Vibrational levels v = 0 to 6 of ¹¹³In¹¹B

The ³Σ⁻ state of ¹¹³In¹¹B, not rotating and with electron spin ignored, is modelled in cm⁻¹ on the whole line by

H = −3.781 d²/dx² + V, V = 14790y² + 700y³ + 200y⁴ + 300y⁶, y = 1 − e⁻ˣ < 1.

Here x = 1.5(r − 2.214) for a bond length r in Å, and the reduced mass 10.031 u gives the kinetic coefficient K = 3.781. V was fitted to CCSD(T)/def2-TZVPP energies from 1.94 to 2.78 Å (rms error 0.7 cm⁻¹ about its unrounded minimum) and made to keep a single well outside that range; the rounded numbers define H.

Enclose the eigenvalues E₀ < … < E₆. Could a single Morse curve have these 7 levels? All claims are about this model, not about experiment.

Bounds, including derived ones and any figure marked "at least", are rounded outwards (lower ones down, upper ones up). Unless stated otherwise, widths and differences come from the printed numbers.

A lower bound on E₆ from a trial function needs one on E₇ first. The Morse curve M = 14700(y + 0.005)² − 24 lies under V, since V − M ≈ 23.63 − 147y + 90y² + 700y³ + 200y⁴ + 300y⁶ is never negative for y ≤ 1 (Sturm's theorem). Its levels, 473.8687(v + ½) − 3.781(v + ½)² − 24, are lower bounds by the min–max principle: E₀ ≥ 211.9, E₁ ≥ 678.2, E₂ ≥ 1137.0, E₃ ≥ 1588.2, E₄ ≥ 2031.8, E₅ ≥ 2467.9, E₆ ≥ 2896.3 and E₇ ≥ 3317.3.

As trial functions take φ_v = exp(−(62.38 − v)x − 62.7e⁻ˣ) L_v^(124.76 − 2v)(125.4e⁻ˣ), with L a Laguerre polynomial. They are the eigenfunctions of a Morse curve close to 14864(y + 0.00287)², and their mean energies ε and variances σ² are rational. Kato's inequalities, ε − σ²/(β − ε) ≤ E_v ≤ ε + σ²/(ε − α) for E_(v−1) ≤ α < ε < β ≤ E_(v+1), pass each level's best bound so far to its neighbour. Going down, the first step is 2928.7796 − 167.74/(3317.3 − 2928.7796) for E₆. Going up from E₀ ≤ 235.693, the first step is 701.6865 + 88.022/465.9935 for E₁.

v | ε | σ² | lower | upper
0 | 235.6923 | 39.37 | 235.607 | 235.693
1 | 701.6865 | 88.022 | 701.494 | 701.876
2 | 1160.8157 | 90.778 | 1160.614 | 1161.014
3 | 1613.0853 | 75.003 | 1612.916 | 1613.252
4 | 2058.5002 | 66.510 | 2058.348 | 2058.650
5 | 2497.0639 | 89.712 | 2496.855 | 2497.269
6 | 2928.7796 | 167.74 | 2928.347 | 2929.169

Lehmann's method uses all functions at once: if (H − λ)(H − 3317.3) is negative on a j-dimensional space, at least j levels lie between λ and 3317.3, and as at most 7 lie below that, E_(7−j) > λ. Take exp(−(56.38 + k)x − 62.7e⁻ˣ) for k = 0, …, N − 1, which span φ₀ to φ₆ at N = 7. With Ritz values from above, the widths for some of the levels, in parts per million of the fundamental (466.1 cm⁻¹), are as follows. The first row is the table above, and the others are taken before rounding. Only the first row's time includes optimizing the exponents.

functions | E₀ | E₁ | E₃ | E₄ | E₅ | E₆ | time
one each | 180 | 820 | 720 | 650 | 890 | 1800 | 700 ms
N = 7 | <0.001 | 0.019 | 12 | 73 | 180 | 750 | 7 ms
N = 11 | <0.001 | <0.001 | <0.001 | <0.001 | 0.014 | 5.6 | 10 ms
N = 15 | <0.001 | <0.001 | <0.001 | <0.001 | <0.001 | <0.001 | 20 ms

For v = 2 and 3, ε is provably below E_v (by up to 0.021), so the mean alone would have been a false upper bound. The best of these enclosures for ¹¹³In¹¹B, rounded outwards, are:

v | E_v | E_v − 2E_(v−1) + E_(v−2)
0 | [235.61039, 235.61040] | –
1 | [701.66710, 701.66711] | –
2 | [1160.83045, 1160.83046] | [−6.89338, −6.89334]
3 | [1613.10605, 1613.10606] | [−6.88777, −6.88773]
4 | [2058.49849, 2058.49850] | [−6.88318, −6.88314]
5 | [2497.01139, 2497.01140] | [−6.87956, −6.87952]
6 | [2928.64742, 2928.64743] | [−6.87689, −6.87685]

A Morse spectrum has equal second differences, so these levels are not one. Extrapolating it from the lowest three gives 15E₂ − 24E₁ + 10E₀ for v = 6. That lies in [2928.55001, 2928.55050], and is too low by at least 0.096 cm⁻¹.

Gaps and ratios use the printed bounds unless stated. Intermediate decimals and uncertified values are each rounded from full precision.